Completing the square for a linear rotor in an axial field

(a) A linear rotor has H = L² + V with V = 6 cos θ − 4 cos²θ + cos³θ, in units of its rotational constant. E₀ is its lowest energy with L_z = 2. Bound E₀ from below by factorizing H, and from above by a trial state.
(b) As in (a), with V = 6 cos θ − 6 cos²θ + cos³θ.

Bounds are rounded outwards (lower ones down, upper ones up). Gaps, and the percentages by which bounds miss, come from the rounded numbers as printed.

(a) Writing ψ = f(θ) sin²θ e^(2iϕ) turns H into −∇² + V on f, where ∇²f = f″ + 5f′ cot θ, with weight sin⁵θ, and V gains the constant 6. With c = cos θ ∈ [−1, 1] and the constant 6 included, V = c³ − 4c² + 6c + 6.

For real W(θ), integrating ‖f′ + Wf‖² by parts gives H = A†A + U, with A = d/dθ + W and U = V + div W − W², where div W = W′ + 5W cot θ. As A†A ≥ 0, E₀ ≥ inf U, and a number lies under U if the difference can be written with no negative term.

With W = ac sin θ, U = a²c⁴ + c³ + (−a² + 7a − 4)c² + 6c + 6 − a, and inf U is largest near a = 1.80. For W = 2c sin θ,
  div W = 14c² − 2 and W² = 4c² − 4c⁴
  U = 4c⁴ + c³ + 6c² + 6c + 4
  U − 5/2 = 4c⁴ + c³ + 6c² + 6c + 3/2 = (c + 1/2)²[4(c − 3/8)² + 69/16] + (25/8)(c + 3/10)² ≥ 0
so E₀ ≥ 5/2 = 2.5.

Upper bound. The mean energy of any trial state is at least E₀. Take f = 1 − c, so that f′ = sin θ. Averaging over the normalized measure, ⟨cⁿ⁺²⟩/⟨cⁿ⟩ = (n + 1)/(n + 7) and odd moments vanish, so ⟨c²⟩ = 1/7 and ⟨c⁴⟩ = 1/21. Then
  norm = ⟨c² − 2c + 1⟩ = 1/7 + 1 = 8/7
  kinetic = ⟨−c² + 1⟩ = −1/7 + 1 = 6/7
  potential = ⟨c⁵ − 6c⁴ + 15c³ − 10c² − 6c + 6⟩ = −2/7 − 10/7 + 6 = 30/7
and E₀ ≤ (6/7 + 30/7)/(8/7) = 9/2 = 4.5.

A more flexible state does better. Take f = 1 − 3c/2 + c², so that f′ = (3/2 − 2c) sin θ. With ⟨c⁶⟩ = 5/231 as well,
  norm = ⟨c⁴ − 3c³ + 17c²/4 − 3c + 1⟩ = 1/21 + 17/28 + 1 = 139/84
  kinetic = ⟨−4c⁴ + 6c³ + 7c²/4 − 6c + 9/4⟩ = −4/21 + 1/4 + 9/4 = 97/42
  potential = ⟨c⁷ − 7c⁶ + 89c⁵/4 − 32c⁴ + 41c³/2 + 7c²/2 − 12c + 6⟩ = −5/33 − 32/21 + 1/2 + 6 = 743/154
and E₀ ≤ (97/42 + 743/154)/(139/84) = 6592/1529 < 4.312.

So 2.500 ≤ E₀ ≤ 4.312, a gap of 12% of the height above the bottom of the well (15.3). Numerically (uncertified) E₀ ≈ 4.2678. On the same scale the lower bound misses it by 12%, and the upper bounds 4.500 and 4.312 by 1.5% and 0.29%. In the numerical state, ⟨A†A⟩ makes up 35% of E₀ − 5/2 and ⟨U − 5/2⟩ the other 65%.

(b) With c = cos θ ∈ [−1, 1] and the constant 6 included, V = c³ − 6c² + 6c + 6.

With W = ac sin θ, U = a²c⁴ + c³ + (−a² + 7a − 6)c² + 6c + 6 − a, and inf U is largest near a = 2.12. For W = 2c sin θ,
  div W = 14c² − 2 and W² = 4c² − 4c⁴
  U = 4c⁴ + c³ + 4c² + 6c + 4
  U − 2 = 4c⁴ + c³ + 4c² + 6c + 2 = (c + 1/2)²[4(c − 3/8)² + 69/16] + (9/8)(c + 5/6)² ≥ 0
so E₀ ≥ 2.

With W = (bc + a) sin θ, U = b²c⁴ + (2ab + 1)c³ + (a² − b² + 7b − 6)c² + (−2ab + 6a + 6)c − a² − b + 6, and inf U is largest near a = −1.21 and b = 0.667. For W = (2c/3 − 6/5) sin θ,
  div W = 14c²/3 − 36c/5 − 2/3 and W² = −4c⁴/9 + 8c³/5 − 224c²/225 − 8c/5 + 36/25
  U = 4c⁴/9 − 3c³/5 − 76c²/225 + 2c/5 + 292/75
  U − 37/10 = 4c⁴/9 − 3c³/5 − 76c²/225 + 2c/5 + 29/150 = (4/9)(c² − 27c/40 − 5/8)² + (11/720)(c + 9/11)² + 47/4950 ≥ 0
so E₀ ≥ 37/10 = 3.7.

Upper bound. Take f = 1 − c, so that f′ = sin θ. Averaging over the normalized measure, ⟨cⁿ⁺²⟩/⟨cⁿ⟩ = (n + 1)/(n + 7) and odd moments vanish, so ⟨c²⟩ = 1/7 and ⟨c⁴⟩ = 1/21. Then
  norm = ⟨c² − 2c + 1⟩ = 1/7 + 1 = 8/7
  kinetic = ⟨−c² + 1⟩ = −1/7 + 1 = 6/7
  potential = ⟨c⁵ − 8c⁴ + 19c³ − 12c² − 6c + 6⟩ = −8/21 − 12/7 + 6 = 82/21
and E₀ ≤ (6/7 + 82/21)/(8/7) = 25/6 < 4.167.

A more flexible state does better. Take f = 1 − 3c/2 + 3c²/2, so that f′ = (3/2 − 3c) sin θ. With ⟨c⁶⟩ = 5/231 as well,
  norm = ⟨9c⁴/4 − 9c³/2 + 21c²/4 − 3c + 1⟩ = 3/28 + 3/4 + 1 = 13/7
  kinetic = ⟨−9c⁴ + 9c³ + 27c²/4 − 9c + 9/4⟩ = −3/7 + 27/28 + 9/4 = 39/14
  potential = ⟨9c⁷/4 − 18c⁶ + 183c⁵/4 − 48c⁴ + 47c³/2 + 15c²/2 − 12c + 6⟩ = −30/77 − 16/7 + 15/14 + 6 = 677/154
and E₀ ≤ (39/14 + 677/154)/(13/7) = 553/143 < 3.868.

So 3.700 ≤ E₀ ≤ 3.868, a gap of 1.0% of the height above the bottom of the well (16.8). Numerically (uncertified) E₀ ≈ 3.8018. On the same scale the lower bounds 2.000 and 3.700 miss it by 11% and 0.61%, and the upper bounds 4.167 and 3.868 by 2.2% and 0.39%. In the numerical state, and for the last W, ⟨A†A⟩ makes up 1% of E₀ − 37/10 and ⟨U − 37/10⟩ the other 99%.